Moments of a positive wave function for a sextic potential in three dimensions

(a) A particle in three dimensions has H = −∇² + V with V = 4r⁶ + 4r⁴ − 4r² (ħ²/2m = 1). E₀ is its lowest energy with angular momentum ℓ = 2. Enclose E₀ by the method of Handy and Bessis, with no trial state.
(b) As in (a), with V = 4r⁶ + 8r⁴ − 4r².

Bounds are rounded outwards (lower ones down, upper ones up). Gaps and percentages come from the rounded numbers as printed.

(a) Writing ψ = r²Yf(r), with Y a spherical harmonic, makes f a radial function in 7 dimensions, with ∇²f = f″ + 6f′/r and weight r⁶.

The lowest eigenfunction f is positive, so μₙ = (r²ⁿ e^(−r⁴/2 − r²/2), f) are moments of a positive measure; set μ₀ = 1. Moving H onto the test function gives Eμₙ = (H(r²ⁿ e^(−r⁴/2 − r²/2)), f), which fixes each next moment.

Eμ₀ = 7μ₀ + 13μ₁ gives μ₁ = (E − 7)/13. Now μ₁ ≥ 0, that is E ≥ 7.

Eμ₁ = −14μ₀ + 11μ₁ + 21μ₂ gives μ₂ = (E² − 18E + 259)/273. By Cauchy–Schwarz, μ₀μ₂ − μ₁² ≥ 0, that is −4E² + 30E + 1169 ≥ 0. Its real zeros are near −13.8 and 21.252. It is negative for E ≥ 21.3, so E₀ < 21.3.

Eμ₂ = −36μ₁ + 15μ₂ + 29μ₃ gives μ₃ = (E³ − 33E² + 1285E − 9177)/7917. By Cauchy–Schwarz, μ₁μ₃ − μ₂² ≥ 0, that is −4E⁴ + 102E³ + 3709E² − 55608E − 298165 ≥ 0. Its real zeros are near −26.1, −4.30, 17.057 and 38.9. It is negative on [7, 17], so E₀ > 17.

So 17.0 ≤ E₀ ≤ 21.3, a gap of 22% of the height above the bottom of the well (19.8). Numerically (uncertified) E₀ ≈ 19.02. On the same scale the lower bounds 7.0 and 17.0 miss it by 61% and 10%, and the upper by 12%.

(b) The lowest eigenfunction f is positive, so μₙ = (r²ⁿ e^(−r⁴/2 − r²), f) are moments of a positive measure; set μ₀ = 1. Moving H onto the test function gives Eμₙ = (H(r²ⁿ e^(−r⁴/2 − r²)), f), which fixes each next moment.

Eμ₀ = 14μ₀ + 10μ₁ gives μ₁ = (E − 14)/10. Now μ₁ ≥ 0, that is E ≥ 14.

Eμ₁ = −14μ₀ + 22μ₁ + 18μ₂ gives μ₂ = (E² − 36E + 448)/180. By Cauchy–Schwarz, μ₀μ₂ − μ₁² ≥ 0, that is −E² + 18E + 119 ≥ 0. Its real zeros are near −5.14 and 23.142. It is negative for E ≥ 23.2, so E₀ < 23.2.

Eμ₂ = −36μ₁ + 30μ₂ + 26μ₃ gives μ₃ = (E³ − 66E² + 2176E − 22512)/4680. By Cauchy–Schwarz, μ₁μ₃ − μ₂² ≥ 0, that is −E⁴ + 54E³ − 149E² − 14364E + 56840 ≥ 0. Its real zeros are near −15.1, 4.02, 21.3504 and 43.8. It is negative on [14, 21.35], so E₀ > 21.35.

So 21.35 ≤ E₀ ≤ 23.20, a gap of 8.2% of the height above the bottom of the well (22.5). Numerically (uncertified) E₀ ≈ 22.037. On the same scale the lower bounds 14.00 and 21.35 miss it by 36% and 3.1%, and the upper by 5.2%.